Ground-state bootstrap of a chain of double wells

On the whole of ℝ⁴, with ħ = 1, H = ½(p_x² + p_y² + p_z² + p_w²) + V and
  V = −0.5(x² + y² + z² + w²) + (x⁴ + y⁴ + z⁴ + w⁴) + 0.25(x²y² + z²w²) + 0.5y²z².
Bound the ground energy E₀ on both sides.

Bounds, including derived ones, are rounded outwards (lower ones down, upper ones up). Widths, growth factors and percentages come from the printed numbers, and keep two significant digits.

Expanded, V = x⁴ + 0.25x²y² + y⁴ + 0.5y²z² + z⁴ + 0.25z²w² + w⁴ − 0.5x² − 0.5y² − 0.5z² − 0.5w². The ground state is invariant under w → −w, z → −z, y → −y, x → −x and (x, y, z, w) → (w, z, y, x). The partial derivatives of V are
  V_x = 4x³ + 0.5xy² − x
  V_y = 0.5x²y + 4y³ + yz² − y
  V_z = y²z + 4z³ + 0.5zw² − z
  V_w = 0.5z²w + 4w³ − w
Stationarity, ⟨[H, O]⟩ = 0, gives
  O = xp_x: ⟨p_x²⟩ = 4⟨x⁴⟩ + 0.5⟨x²y²⟩ − ⟨x²⟩
  O = yp_y: ⟨p_y²⟩ = 0.5⟨x²y²⟩ + 4⟨y⁴⟩ + ⟨y²z²⟩ − ⟨y²⟩
So E₀ = ⟨ε⟩, with ε = 3x⁴ + 0.75x²y² + 3y⁴ + 1.5y²z² + 3z⁴ + 0.75z²w² + 3w⁴ − x² − y² − z² − w².

Every state has ⟨O†O⟩ ≥ 0, and the ground state also has ⟨O†[H, O]⟩ ≥ 0, as O cannot lower its energy. For O = ∂_x + W, with a polynomial W, these are ⟨P⟩ ≥ 0 and ⟨N⟩ ≥ 0, where
  P = xV_x + W² − W_x, N = ½V_xx − 2WV_x + 0.5|∇W|², and likewise in the other variables.

From below:
  O = ∂_x + 1.1x: P₁ = 4x⁴ + 0.5x²y² + 0.21x² − 1.1
  O = ∂_y + 1.2y: P₂ = 0.5x²y² + 4y⁴ + y²z² + 0.44y² − 1.2
  O = ∂_z + 1.2z: P₃ = y²z² + 4z⁴ + 0.5z²w² + 0.44z² − 1.2
  O = ∂_w + 1.1w: P₄ = 0.5z²w² + 4w⁴ + 0.21w² − 1.1
  ε − 0.5P₁ − 0.5P₂ − 0.5P₃ − 0.5P₄ = x⁴ + 0.25x²y² + y⁴ + 0.5y²z² + z⁴ + 0.25z²w² + w⁴ − 1.105x² − 1.22y² − 1.22z² − 1.105w² + 2.3
This equals 1.2 + vᵀGv, where the positive pivots of G's Gaussian elimination show that it is a sum of squares:
  v = (w², z², y², x², 1), G = [1, 0.125, 0, 0, −0.5525; 0.125, 1, 0.25, 0, −0.61; 0, 0.25, 1, 0.125, −0.61; 0, 0, 0.125, 1, −0.5525; −0.5525, −0.61, −0.61, −0.5525, 1.1], pivots ≈ 1.0, 0.98, 0.94, 0.98, 0.015
Hence E₀ ≥ 1.2.

From above:
  O = ∂_x + 2.7x: N₅ = −21.6x⁴ − 2.7x²y² + 11.4x² + 0.25y² + 3.145
  O = ∂_y + 2.6y: N₆ = −2.6x²y² − 20.8y⁴ − 5.2y²z² + 0.25x² + 11.2y² + 0.5z² + 2.88
  O = ∂_z + 2.6z: N₇ = −5.2y²z² − 20.8z⁴ − 2.6z²w² + 0.5y² + 11.2z² + 0.25w² + 2.88
  O = ∂_w + 2.7w: N₈ = −2.7z²w² − 21.6w⁴ + 0.25z² + 11.4w² + 3.145
  −ε − 0.2N₅ − 0.2N₆ − 0.2N₇ − 0.2N₈ = 1.32x⁴ + 0.31x²y² + 1.16y⁴ + 0.58y²z² + 1.16z⁴ + 0.31z²w² + 1.32w⁴ − 1.33x² − 1.39y² − 1.39z² − 1.33w² − 2.41
This equals −3.65 + vᵀGv:
  v = (w², z², y², x², 1), G = [1.32, 0.155, 0, 0, −0.665; 0.155, 1.16, 0.29, 0, −0.695; 0, 0.29, 1.16, 0.155, −0.695; 0, 0, 0.155, 1.32, −0.665; −0.665, −0.695, −0.695, −0.665, 1.24], pivots ≈ 1.3, 1.1, 1.1, 1.3, 0.038
Hence E₀ ≤ 3.65.

Give weight 1 to x, y, z and w and weight 2 to each momentum. Both conditions, for all O up to a total weight, and stationarity, for products of two such O, form a semidefinite program in the moments. Its least and greatest ⟨H⟩ bound E₀, and its duals are checked exactly. The width between the bounds is relative to the zero-point energy, E₀ − min V ≈ 2.36.

constraints | free moments | lower | upper | width | seconds
⟨V⟩ with position moments only | 8 | −0.2026 | none | — | 0.06
weight 2, without ⟨O†[H, O]⟩ ≥ 0 | 8 | 1.21 | none | — | 0.1
weight 2 (19 operators) | 8 | 1.21 | 3.39 | 0.92 | 0.1
weight 3 (55 operators) | 22 | 2.146 | 2.31 | 0.069 | 0.4
weight 4 (140 operators) | 51 | 2.159454 | 2.1628 | 0.0014 | 1
weight 5 (316 operators) | 109 | 2.15952850 | 2.1595356 | 3.0×10⁻⁶ | 6
weight 6 (660 operators) | 216 | 2.15952885 | 2.15952892 | 3.0×10⁻⁸ | 74

Trial states give E₀ ≤ 2.1608 (Hartree product) and E₀ ≤ 2.15952974 (15 oscillator states a variable). The bootstrap's upper bound passes the first at weight 5.

With constraints left out at weight 4, each bound's distance from the opposite end of the best interval, [2.15952885, 2.15952892], grows by the factor in brackets:

restriction | lower | upper
no product of two momenta | 2.15890 (×8.4) | 2.1629 (×1.0)
⟨O†O⟩ only without momenta | 1.39 (×10000) | 2.50 (×100)
⟨O†[H, O]⟩ ≥ 0 only to weight 3, stationarity kept | 2.146 (×180) | 2.31 (×46)
no O of weight 4 acts on x or w | 2.1523 (×96) | 2.247 (×27)
no O of weight 4 acts on y or z | 2.1535 (×80) | 2.239 (×24)

The same constraints bound other means. The further columns are uncertified.

mean of | certified at weight 4 | a loose optimum at weight 2, without ⟨O†[H, O]⟩ ≥ 0 | Hartree product state
x² | [0.3188, 0.3208] | 0.47 | 0.32
y² | [0.3064, 0.3079] | 0.43 | 0.31
x²y² | [0.0959, 0.0976] | 0.20 | 0.098
y²w² | [0.0975, 0.0993] | 0.20 | 0.098
x⁴ | [0.27023, 0.27068] | 0.23 | 0.27
p_x² | [0.8098, 0.8109] | 0.53 | 0.81

The covariance of x² and y² is in [−0.0029, −0.00008], so they are anticorrelated. The variance of x is at least 0.318, so the dipole sum rule makes its polarizability at least 4 × 0.318² ≥ 0.404. A Gaussian with variances 0.3, 0.29, 0.29 and 0.3 gives E₀ ≤ 2.2356, above the best upper bound by 3.2% of the zero-point energy.